Bounds on the pair-binding energy of a seven-site cluster with 14 bonds in the attractive Hubbard model

The seven sites have one orbital each, and the 14 bonds are 1–2–…–7, 1–3, 1–4, 1–5, 1–6, 1–7, 2–5, 3–5 and 3–7. The Hamiltonian is H = −t Σ hᵢⱼ + U Σ nᵢ↑nᵢ↓, where hᵢⱼ = Σσ (c†ᵢσ cⱼσ + h.c.) hops along a bond. Here t = 1 and U = −2, so energies are in units of t.

E(N) is the lowest energy of this finite lattice model with N electrons and any spin. We bound Δ = E(6) + E(4) − 2E(5).

Bounds are rounded outwards (lower ones down, upper ones up). Differences and percentages come from the printed numbers.

The one-electron levels are −4.249, −0.854, 0 (twice), 1.103 and 2 (twice), so five free electrons leave an open shell, with one in the two orbitals at 0.

energy | N = 4 | N = 5 | N = 6 | second difference
free electrons | −10.206 | −10.206 | −10.206 | 0.000
least interaction energy | −4 | −4 | −6 | −2
best determinant found (upper bounds) | −11.492 | −12.183 | −13.449 | −0.575
Lanczos vector (upper bounds) | −11.803 | −12.389 | −13.754 | −0.779

The Lanczos vectors have spins 0, 1/2 and 0. To prove Δ < 0, a lower bound on E(5) must exceed the mean of its neighbours' upper bounds, −12.7785. For each N we minimize ⟨H⟩ over moments for which ⟨A†B⟩ is a positive semidefinite matrix and ⟨A†(Σnᵢ − N)⟩ = 0, averaging over the four permutations of the sites that preserve H, and verify the dual solution in interval arithmetic. For N = 5 every multiplet has a member with total Sᶻ = ½, so that is fixed too. At odd N, operators that lead to an impossible sector are set to annihilate the state. Rung 0 draws A and B from 1, cᵢσ, nᵢ, nᵢ↑nᵢ↓, cᵢ↑cᵢ↓ and the spins Sᵢ, and each later rung adds a family, all together with adjoints, spin-rotated images and i ↔ j.

rung | added | most moments | seconds | E(4) ≥ | E(5) ≥ | E(6) ≥ | Δ ≥ | Δ ≤
0 | – | 133 | 0.1 | −14.206 | −14.206 | −16.206 | −5.634 | 2.855
1 | nᵢ↓cᵢ↑ on the 7 sites | 187 | 0.2 | −12.051 | −12.842 | −14.220 | −1.493 | 0.127
2 | c†ⱼ↓cᵢ↑cᵢ↓ on the 14 bonds | 572 | 0.6 | −11.972 | −12.699 | −14.153 | −1.347 | −0.159
3 | nᵢcⱼ↑ on the 14 bonds | 1053 | 1.6 | −11.850 | −12.522 | −13.885 | −0.957 | −0.513
4 | c†ᵢσ cⱼσ′ and cᵢσ cⱼσ′ on the 14 bonds | 1366 | 2.7 | −11.836 | −12.477 | −13.828 | −0.886 | −0.603
5 | c†ₖ↓cᵢ↑cᵢ↓ on the 7 pairs i, k two bonds apart | 1615 | 4.0 | −11.819 | −12.443 | −13.807 | −0.848 | −0.671
6 | nᵢcₖ↑ on the 7 pairs i, k two bonds apart | 1719 | 6.0 | −11.814 | −12.416 | −13.788 | −0.824 | −0.725
7 | Sᶻᵢcⱼ↑ + S⁻ᵢcⱼ↓ on the 14 bonds | 2604 | 23 | −11.806 | −12.404 | −13.770 | −0.798 | −0.749

Rung 2 is the first to prove Δ < 0, so no chemical potential makes N = 5 the ground state. Moving one electron between two separate copies that hold 5 each lowers their total energy by 0.749 to 0.798. Rung 4 shows that the determinants' −0.575 is too high. The last brackets on the three energies are 0.003, 0.015 and 0.016 wide, which makes that on Δ 0.049 wide, or 6.3% of the trial states' |Δ|.

Rung 7 gives these bounds when it is told less about the sector. With only the mean number fixed, it admits an equal mixture of 4 and 6 electrons, so no list of operators could prove Δ < 0.

rung 7 with | E(4) ≥ | E(5) ≥ | E(6) ≥ | Δ ≥ | Δ ≤
no condition on Sᶻ | −11.806 | −12.716 | −13.770 | −0.798 | −0.125
only ⟨Σnᵢ⟩ = N | −11.806 | −12.801 | −13.771 | −0.799 | 0.045

These are some of the last rung's uncertified moments, with the symmetry-averaged trial states' in brackets.

moment | N = 4 | N = 5 | N = 6
⟨n₁⟩ | 0.482 (0.482) | 0.469 (0.466) | 0.465 (0.465)
⟨n₂⟩ | 0.416 (0.416) | 0.441 (0.402) | 1.204 (1.284)
⟨n₃⟩ | 0.471 (0.470) | 0.695 (0.709) | 0.547 (0.508)
⟨n₆⟩ | 0.872 (0.873) | 1.130 (1.155) | 1.017 (0.976)
Σ⟨nᵢ↑nᵢ↓⟩ | 0.975 (0.972) | 1.242 (1.220) | 1.981 (1.968)

Around other electron numbers, rung 6 gives:

N | E(N) ≥ | E(N) ≤ | Δ ≥ | trial Δ | Δ ≤
2 | −8.901 | −8.900 | – | – | –
3 | −9.992 | −9.990 | −0.735 | −0.723 | −0.719
4 | −11.814 | −11.803 | 1.198 | 1.227 | 1.249
5 | −12.416 | −12.389 | −0.824 | −0.779 | −0.725
6 | −13.788 | −13.754 | 0.765 | 0.812 | 0.880
7 | −14.327 | −14.307 | −0.736 | −0.687 | −0.647
8 | −15.562 | −15.547 | 1.532 | 1.579 | 1.609
9 | −15.235 | −15.208 | – | – | –